Bound states of a waveguide link with two leads

· · · · · A · · ·
· · · · · B C D E
· · · · F G · H ·
· · I J K · · · ·
← L M · N · · · ·
· O P · · · · · ·
· · Q → · · · · ·

A to Q are unit squares. Each arrow continues its row or column to infinity. With hard walls, bound the eigenvalues λₙ of −∇² below the continuum.

Bounds are rounded outwards (lower ones down, upper ones up). Gaps and binding energies come from the printed numbers.

The leads are 1 wide, so the continuum's edge is π² = 9.869604. Cutting off the leads and separating these pieces, with Neumann conditions on all sides that aren't entirely wall, can only lower any level that lies below the edge:

piece | size | hard on | levels/π²
A | 1×1 | left, right, top | too high: 1 + (1/2)² = 5/4
B | 1×1 | left | (1/2)² + 0 = 1/4; too high: (1/2)² + 1 = 5/4
C, J | 1×1 | bottom, top | too high: 0 + 1 = 1
DH, LO | 1×2 | bottom, top | 0 + (1/2)² = 1/4; too high: 0 + 1 = 1
E | 1×1 | right, bottom, top | too high: (1/2)² + 1 = 5/4
FG | 2×1 | left, right | (1/2)² + 0 = 1/4; too high: 1 + 0 = 1
IMPQ | 1×4 | bottom, top | 0 + (1/4)² = 1/16; 0 + (1/2)² = 1/4; 0 + (3/4)² = 9/16; too high: 0 + 1 = 1
K | 1×1 | right | (1/2)² + 0 = 1/4; too high: (1/2)² + 1 = 5/4
N | 1×1 | left, right, bottom | too high: 1 + (1/2)² = 5/4

With eight values below 1, at most eight levels lie there. Hard walls around LMOP (2×2, with 1/2) prove at least one.

Cut each lead off. A hard wall at the cut raises the levels. A Robin wall with the coefficient κ = √(t − ε), where t is that lead's threshold, can only lower any level that lies below the energy ε. With ε at the edge, finite elements (Lehmann–Goerisch from below, Ritz from above) bracket the count:

lead kept, in widths | Robin levels ≥ | hard levels ≤ | count | time
0 | 4.050, 7.310, 7.742, 7.853, 8.317, 8.952, 10.09 | 4.486, 7.313, 7.848, 8.319, 8.971, 10.28 | 5 to 6 | 0.5 s
1/2 | 4.271, 7.311, 7.844, 8.303, 8.396, 9.094, 10.08 | 4.307, 7.313, 7.847, 8.317, 8.758, 9.463, 10.37 | 6 | 0.6 s
3/2 | 4.288, 7.311, 7.845, 8.312, 8.551, 9.168, 9.988 | 4.290, 7.313, 7.847, 8.315, 8.592, 9.224, 10.34 | 6 | 0.6 s

Putting ε at each level gives the lower bounds below, and trial tails that decay at the rate κ give the upper ones. Binding is the edge minus the upper bound.

n | κ | lower | upper | binding/edge | gap/binding
1 | 2.362 | 4.28904 | 4.28907 | 56.5% | 0.00054%
2 | 1.599 | 7.31205 | 7.31219 | 25.9% | 0.0055%
3 | 1.422 | 7.84580 | 7.84596 | 20.5% | 0.0079%
4 | 1.247 | 8.31383 | 8.31402 | 15.8% | 0.012%
5 | 1.139 | 8.57155 | 8.57177 | 13.1% | 0.017%
6 | 0.8221 | 9.19307 | 9.19342 | 6.85% | 0.052%

So exactly six levels lie below the edge. The maps give the trial probabilities in percent (uncertified), with the sign of ψ, or ± where both signs matter.

n = 1, with 1% in the leads:
 ·  ·  ·  · <1  ·  ·  ·
 ·  ·  ·  · <1 <1 <1 <1
 ·  ·  · <1 <1  · <1  ·
 ·  1 <1 <1  ·  ·  ·  ·
26 25  · <1  ·  ·  ·  ·
21 25  ·  ·  ·  ·  ·  ·
 ·  1  ·  ·  ·  ·  ·  ·

n = 2, with under 1% in the leads:
  ·   ·   ·   ·  +2   ·   ·   ·
  ·   ·   ·   · +24  +6  +3  <1
  ·   ·   · +17 +18   ·  <1   ·
  ·  +1  +5 +22   ·   ·   ·   ·
 <1  <1   ·  +2   ·   ·   ·   ·
 <1  <1   ·   ·   ·   ·   ·   ·
  ·  <1   ·   ·   ·   ·   ·   ·

n = 3, with under 1% in the leads:
  ·   ·   ·   ·  −2   ·   ·   ·
  ·   ·   ·   · −16 −11 −19  −2
  ·   ·   ·  +5  −2   ·  −4   ·
  ·  +2  +8 +25   ·   ·   ·   ·
 <1  +1   ·  +3   ·   ·   ·   ·
 <1  <1   ·   ·   ·   ·   ·   ·
  ·  <1   ·   ·   ·   ·   ·   ·

n = 4, with under 1% in the leads:
  ·   ·   ·   ·  −2   ·   ·   ·
  ·   ·   ·   · −14  ±4 +43  +6
  ·   ·   ·  ±1  −6   · +10   ·
  ·  +2  +3  +5   ·   ·   ·   ·
 <1  +1   ·  +1   ·   ·   ·   ·
 <1  −1   ·   ·   ·   ·   ·   ·
  ·  −1   ·   ·   ·   ·   ·   ·

n = 5, with 12% in the leads:
  ·   ·   ·   ·  <1   ·   ·   ·
  ·   ·   ·   ·  −2  <1  +1  <1
  ·   ·   ·  +1  <1   ·  <1   ·
  ·  −7  ±1  +2   ·   ·   ·   ·
−10 −10   ·  <1   ·   ·   ·   ·
 ±3 +25   ·   ·   ·   ·   ·   ·
  · +26   ·   ·   ·   ·   ·   ·

n = 6, with 12% in the leads:
  ·   ·   ·   ·  <1   ·   ·   ·
  ·   ·   ·   ·  +1  <1  <1  <1
  ·   ·   ·  −2  −1   ·  <1   ·
  · +28  +7  −2   ·   ·   ·   ·
−15 +18   ·  <1   ·   ·   ·   ·
 −7  +3   ·   ·   ·   ·   ·   ·
  ·  +4   ·   ·   ·   ·   ·   ·